Moment hierarchy for the spin-1/2 Heisenberg model on a six-coordinated tetragonal net, J = (1, 0.3, −0.4)

Spins 1/2 sit on an infinite six-coordinated tetragonal net. Its 3D cell has four sites (A1 to A4), and A3(0,−1,0) is A3 shifted by (0,−1,0) cells. Each cell's twelve bonds form three symmetry classes:
class 1, J₁ = 1: A1–A2, A1–A4, A2–A3, A3–A4 (making squares)
class 2, J₂ = 0.3: A1–A3(0,−1,0), A1–A3(0,−1,−1), A2–A4(1,0,0), A2–A4(1,0,−1) (making chains)
class 3, J₃ = −0.4: A1–A2(0,−1,−1), A1–A4(1,0,0), A2–A3(1,0,−1), A3–A4(0,1,0) (making chains)
H = Σ J Sᵢ·Sⱼ counts each bond once, with ħ = 1. Bound the ground-state energy per site, e.

Bounds and proved ranges are rounded outwards (lower ends down, upper ends up), and a tiny safety margin can shift even round values. Gaps and percentages come from the printed numbers.

Let c₁, c₂, c₃ be the means of ⟨S·S⟩ over each class. Then e = c₁ + 0.3 c₂ − 0.4 c₃. Adding angular momenta shows −c₃ ≥ −1/4 on a bond, 2c₁ ≥ −1 on a two-arm star (A1, A2, A4) and 2c₁ + c₂ ≥ −5/4 on a three-arm star (A1, A2, A4, A3(0,−1,0)). Multiplying by 0.4, 0.2 and 0.3 and summing gives e ≥ −0.6750.

Any state bounds e from above. These repeat a unit along the given cell vectors, perhaps with commuting or disjoint gates on top, so that interval arithmetic can evaluate them on the infinite lattice.
optimized unit | repeated by | e ≤
eight unentangled spins | (1,1,0) (1,−1,−1) (0,0,1) | −0.425 + 10⁻⁶
eight spins with 24 commuting gates exp(−iθSᶻSᶻ), one a bond, in local axes | (1,1,0) (1,−1,−1) (0,0,1) | −0.5259
one 16-site cluster | (1,1,1) (1,1,−1) (1,−1,0) | −0.5349
one 16-site cluster joined by four 4-site gates | (1,1,0) (1,−1,0) (1,−1,−2) | −0.5415

The matrix ⟨P†Q⟩ over any list of operators is positive semidefinite in every state. A ground state averaged over symmetries keeps its energy, so entries can be equated under translations and 4 point operations, and many vanish or coincide by spin symmetries and time reversal. Optimizing over the remaining entries, or moments, is a semidefinite program, whose dual certificate is verified in interval arithmetic. The list is centred on A1, with 1 included, and reach is the sum of an operator's sites' distances from the centre, in bonds. For example, with A1, A2, A3(0,−1,0) as sites 0 to 2, the matrix's real part, summed over components, includes
P \ Q | S₀ | S₁ | S₂ | iS₀×S₁ | iS₀×S₂
S₀ | 3/4 | c₁ | c₂ | −c₁ | −c₂
S₁ | c₁ | 3/4 | ⟨S₁·S₂⟩ | c₁ | 0
S₂ | c₂ | ⟨S₁·S₂⟩ | 3/4 | 0 | c₂
iS₀×S₁ | −c₁ | c₁ | 0 | 3/8 − (1/2)c₁ | (1/2)⟨S₁·S₂⟩
iS₀×S₂ | −c₂ | 0 | c₂ | (1/2)⟨S₁·S₂⟩ | 3/8 − (1/2)c₂

rung | operators added (how many) | moments | e ≥ | relative gap to −0.5415 | uncertified c₁, c₂, c₃ | seconds
1 | Sᵢ to reach 1 (7) | 15 | −1.2751 | 135% | −0.750, −0.750, 0.750 | <0.1
2 | Sᵢ to reach 2 (30) | 100 | −1.2751 | 135% | −0.750, −0.750, 0.750 | <0.1
3 | Sᵢ·Sⱼ on bonds to reach 2 (9) | 115 | −0.7072 | 31% | −0.514, −0.334, 0.231 | <0.1
4 | Sᵢ×Sⱼ on bonds to reach 2 (9) | 145 | −0.5898 | 8.9% | −0.436, −0.246, 0.199 | <0.1
5 | rank-2 SᵢSⱼ on bonds to reach 2 (9) | 145 | −0.5898 | 8.9% | −0.436, −0.246, 0.199 | <0.1
6 | products of spins two steps apart to reach 2 (105) | 1008 | −0.5780 | 6.7% | −0.437, −0.228, 0.181 | 0.7
7 | three-spin products to reach 2 (60) | 1008 | −0.5770 | 6.6% | −0.437, −0.225, 0.180 | 1
8 | Sᵢ·Sⱼ on bonds to reach 4 (51); Sᵢ×Sⱼ on bonds to reach 4 (51); rank-2 SᵢSⱼ on bonds to reach 4 (51); three-spin products to reach 3 (156) | 4404 | −0.5676 | 4.8% | −0.433, −0.214, 0.175 | 23
Rank 2 is the symmetric traceless part of the tensor product, and pairs two steps apart get all three products. Three-spin products live on connected triples, as Sᵢ(Sⱼ·Sₖ) and Sᵢ·(Sⱼ×Sₖ). The levels of a two-arm star require 2c₁ ≥ −1, but rungs 1, 2 and 3 have −1.500, −1.500 and −1.028. Rung 4 has −0.872.

Starting from rung 7's −0.5770, each group of operators is either dropped or extended by one shell, and the extensions' gains were used to choose rung 8:
operators | e ≥ if dropped | next reach (how many) | moments | e ≥ if extended
Sᵢ | −0.5783 | not run | – | –
Sᵢ·Sⱼ on bonds | −0.5770 | 3 (33) | 1605 | −0.5761
Sᵢ×Sⱼ on bonds | −0.5776 | 3 (33) | 2186 | −0.5702
rank-2 SᵢSⱼ on bonds | −0.5770 | 3 (33) | 2751 | −0.5770
products of spins two steps apart | −0.5877 | not run | – | –
three-spin products | −0.5780 | 3 (156) | 2751 | −0.5698
Dropping products of spins two steps apart costs most, 0.0107 or 30% of that rung's gap. Of the extensions that were run, that of three-spin products gains most, 0.0072 or 20% of that rung's gap. Adding Sᵢ·Sⱼ on bonds gained 0.5679 at first, but none of that is lost by dropping them now.

Rung 8 raises the −0.6750 worked out above to −0.5676, with a separate certificate that isn't printed. So −0.5676 ≤ e ≤ −0.5415, which is 0.1165 to 0.1426 below the unentangled state's −0.425. Quantum Monte Carlo on 1152 sites at temperature 1/40 gives an uncertified −0.5469 ± 0.0001, 79% of the way from the lower bound to the upper. Minimizing and maximizing a mean under rung 7 and e ≤ −0.5415 bounds it too.
symmetry-averaged mean | rung 8, uncertified | best trial state | proved range
c₁ | −0.433 | −0.418 | −0.492 to −0.349
c₂ | −0.214 | −0.197 | −0.348 to −0.064
c₃ | 0.175 | 0.160 | 0.064 to 0.239
S·S on A1–A2(0,−1,0) (2 steps) | 0.172 | not run | −0.002 to 0.243
S·S on A1–A3 (2 steps) | 0.247 | not run | ≥ 0.161
S·S on A1–A3(1,−1,−1) (3 steps) | 0.180 | not run | ≥ −0.227
S·S on A1–A2(0,0,−1) (3 steps) | −0.170 | not run | not run
S·S on A1–A2(0,−2,−1) (4 steps) | −0.349 | not run | not run

At other values of J₂, rung 7 and a state with commuting gates, its repeating unit and angles chosen afresh for each row, give these bounds, beside the rung's uncertified means:
J₂ | e ≥ | e ≤ | relative gap | c₁ | c₂ | c₃ | S·S on A1–A2(0,−1,0)
−0.3 | −0.5108 | −0.4205 | 21% | −0.49 | 0.01 | 0.05 | −0.01
−0.1 | −0.5157 | −0.4480 | 15% | −0.48 | −0.07 | 0.10 | 0.06
0.1 | −0.5385 | −0.4832 | 11% | −0.46 | −0.16 | 0.15 | 0.13
0.5 | −0.6271 | −0.5753 | 9.0% | −0.41 | −0.27 | 0.20 | 0.20
0.7 | −0.6856 | −0.6304 | 8.8% | −0.39 | −0.31 | 0.21 | 0.21
1.1 | −0.8208 | −0.7540 | 8.9% | −0.34 | −0.36 | 0.21 | 0.21